A sum of squares for a multi-spin Ising model in a transverse field on an infinite decorated chain of four sites per cell

Each site has a spin ½ with Pauli matrices X, Y, Z, and a string is a product of these. H is the sum of h over all shifts of the site numbers by multiples of 4. Enclose the ground-state energy per cell, e₀, for
  (a) h = −Z₁Z₄Z₆Z₈ − Z₂Z₃Z₄Z₈ − 2X₁ − 2X₂ − 2X₃ − 2X₄
  (b) h = −4Z₁Z₄Z₆Z₈ − 4Z₂Z₃Z₄Z₈ − 2X₁ − 4X₂ − 2X₃ − 5X₄

Bounds are rounded outwards (lower ones down, upper ones up). Unless stated otherwise, percentages come from the rounded numbers as printed.

(a) Giving each term its own lowest eigenvalue, e₀ ≥ −10. The aim is to write the energy as a constant plus squares A†A, whose means cannot be negative. H is unchanged by shifts. Average the ground state over them, and write ≃ between operators that then have equal means. In A†A, two strings with real coefficients leave a cross term only if they commute, and a relative factor i reverses that. Take
  A₁ = 4 − Z₁Z₄Z₆Z₈ − 2X₁ − 2X₄
    A₁² = 25 − 8Z₁Z₄Z₆Z₈ − 16X₁ − 16X₄ + 8X₁X₄
  A₂ = 4 − Z₂Z₃Z₄Z₈ − 2X₂ − 2X₃
    A₂² = 25 − 8Z₂Z₃Z₄Z₈ − 16X₂ − 16X₃ + 8X₂X₃
Let W = A₁² + A₂², and compare it with the energy term by term:
operator | coefficient in W | in 8h
Z₁Z₄Z₆Z₈ | −8 | −8
Z₂Z₃Z₄Z₈ | −8 | −8
X₁ | −16 | −16
X₂ | −16 | −16
X₃ | −16 | −16
X₄ | −16 | −16
X₁X₄ | 8 | 0
X₂X₃ | 8 | 0
1 | 25 + 25 = 50 | 0
So 8h ≃ W − 50 − 8X₁X₄ − 8X₂X₃. As ⟨W⟩ ≥ 0 and no string's mean exceeds 1 in size, e₀ ≥ (−50 − 8 − 8)/8 = −33/4 = −8.25.

For an upper bound, take the state with X₁ = X₂ = X₃ = X₄ = 1, repeated every four sites. Only products of the fixed strings have nonzero means, so ⟨Z₁Z₄Z₆Z₈⟩ = ⟨Z₂Z₃Z₄Z₈⟩ = 0. This gives ⟨h⟩ = −2 − 2 − 2 − 2 = −8.

Hence −8.25 ≤ e₀ ≤ −8, a gap of 3.1% of the trial energy's depth below the spectrum's mean (at 0). A ring of 12 sites gives −8.126 (uncertified). Of the unrounded lower bound's slack in that ring, in shares rounded to add up, the squares in turn hold 43%, 31%, and the leftover terms 26%.

(b) Term by term, e₀ ≥ −21. Average as before. Take
  A₁ = 8 − 4Z₁Z₄Z₆Z₈ − 3X₁ − 4X₄ − iY₂Z₃Z₄Z₈ − iZ₂Y₃Z₄Z₈
    A₁†A₁ = 107 − 64Z₁Z₄Z₆Z₈ − 48X₁ − 64X₄ + 24X₁X₄ + 8Y₂Z₃Y₄Z₈ + 8Z₂Y₃Y₄Z₈ + 2X₂X₃
  A₂ = 4 − 6X₆ + 3X₇ − 4iZ₁Z₄Y₆Z₈ + 2iZ₁Z₄Z₆Y₈
    A₂†A₂ = 81 − 48X₆ + 24X₇ − 36X₆X₇ − 48Z₁Z₄Z₆Z₈ − 24Z₁Z₄Y₆Y₈ − 16X₆X₈ ≃ 81 − 48X₂ + 24X₃ − 36X₂X₃ − 48Z₁Z₄Z₆Z₈ − 24Z₁Z₄Y₆Y₈ − 16X₂X₄
  A₃ = 4X₅ + 3X₇ − 8X₈ − 3iZ₁Z₄Y₆Z₈ − 3iZ₂Z₃Z₄Y₈
    A₃†A₃ = 107 + 24X₅X₇ − 64X₅X₈ − 48X₇X₈ + 48Z₁Z₄Y₆Y₈ − 48Z₂Z₃Z₄Z₈ ≃ 107 + 24X₁X₃ − 64X₁X₄ − 48X₃X₄ + 48Z₁Z₄Y₆Y₈ − 48Z₂Z₃Z₄Z₈
  A₄ = 8 − 4Z₂Z₃Z₄Z₈ − 3X₂ − 3X₃ − 2X₄ + iZ₂Z₃Y₄Z₈
    A₄†A₄ = 103 − 60Z₂Z₃Z₄Z₈ − 48X₂ − 48X₃ − 40X₄ + 18X₂X₃ + 12X₂X₄ − 6Y₂Z₃Y₄Z₈ + 12X₃X₄ − 6Z₂Y₃Y₄Z₈
Let W = 3A₁†A₁ + 2A₂†A₂ + A₃†A₃ + 4A₄†A₄:
operator | in W | in 72h
Z₁Z₄Z₆Z₈ | 3·(−64) + 2·(−48) = −288 | −288
Z₂Z₃Z₄Z₈ | −48 + 4·(−60) = −288 | −288
X₁ | 3·(−48) = −144 | −144
X₂ | 2·(−48) + 4·(−48) = −288 | −288
X₃ | 2·24 + 4·(−48) = −144 | −144
X₄ | 3·(−64) + 4·(−40) = −352 | −360
X₁X₄ | 3·24 − 64 = 8 | 0
Y₂Z₃Y₄Z₈ | 3·8 + 4·(−6) = 0 | 0
Z₂Y₃Y₄Z₈ | 3·8 + 4·(−6) = 0 | 0
X₂X₃ | 3·2 + 2·(−36) + 4·18 = 6 | 0
Z₁Z₄Y₆Y₈ | 2·(−24) + 48 = 0 | 0
X₂X₄ | 2·(−16) + 4·12 = 16 | 0
X₁X₃ | 24 | 0
X₃X₄ | −48 + 4·12 = 0 | 0
1 | 3·107 + 2·81 + 107 + 4·103 = 1002 | 0
So 72h ≃ W − 1002 − 8X₄ − 8X₁X₄ − 6X₂X₃ − 16X₂X₄ − 24X₁X₃. Thus e₀ ≥ (−1002 − 8 − 8 − 6 − 16 − 24)/72 = −133/9 ≥ −14.7778.

For an upper bound, start from the state with X₁ = X₂ = X₃ = X₄ = 1, repeated every four sites. With c = cos θ and s = sin θ, U = exp(iθG/2) has U†PU = cP + i·sPG if P anticommutes with G. Apply U, with all its repeats, in turn for
  G = Y₁Z₄Z₆Z₈, c₁ = 24/25, s₁ = 7/25
  G = Z₂Y₃Z₄Z₈, c₂ = 24/25, s₂ = 7/25
Only products of the fixed strings have nonzero means in the starting state, so ⟨Z₁Z₄Z₆Z₈⟩ = s₁ = 7/25, ⟨Z₂Z₃Z₄Z₈⟩ = s₂ = 7/25, ⟨X₁⟩ = c₁ = 24/25, ⟨X₂⟩ = c₁c₂ = 576/625, ⟨X₃⟩ = c₂ = 24/25, ⟨X₄⟩ = c₁²c₂² = 331776/390625. This gives ⟨h⟩ = −4·(7/25) − 4·(7/25) − 2·(24/25) − 4·(576/625) − 2·(24/25) − 5·(331776/390625) ≤ −14.0131.

Hence −14.7778 ≤ e₀ ≤ −14.0131, a gap of 5.5% of the trial energy's depth below the spectrum's mean (at 0). A ring of 12 sites gives −14.061. The squares hold 44%, 11%, 9%, 25%, and the leftover terms 11%.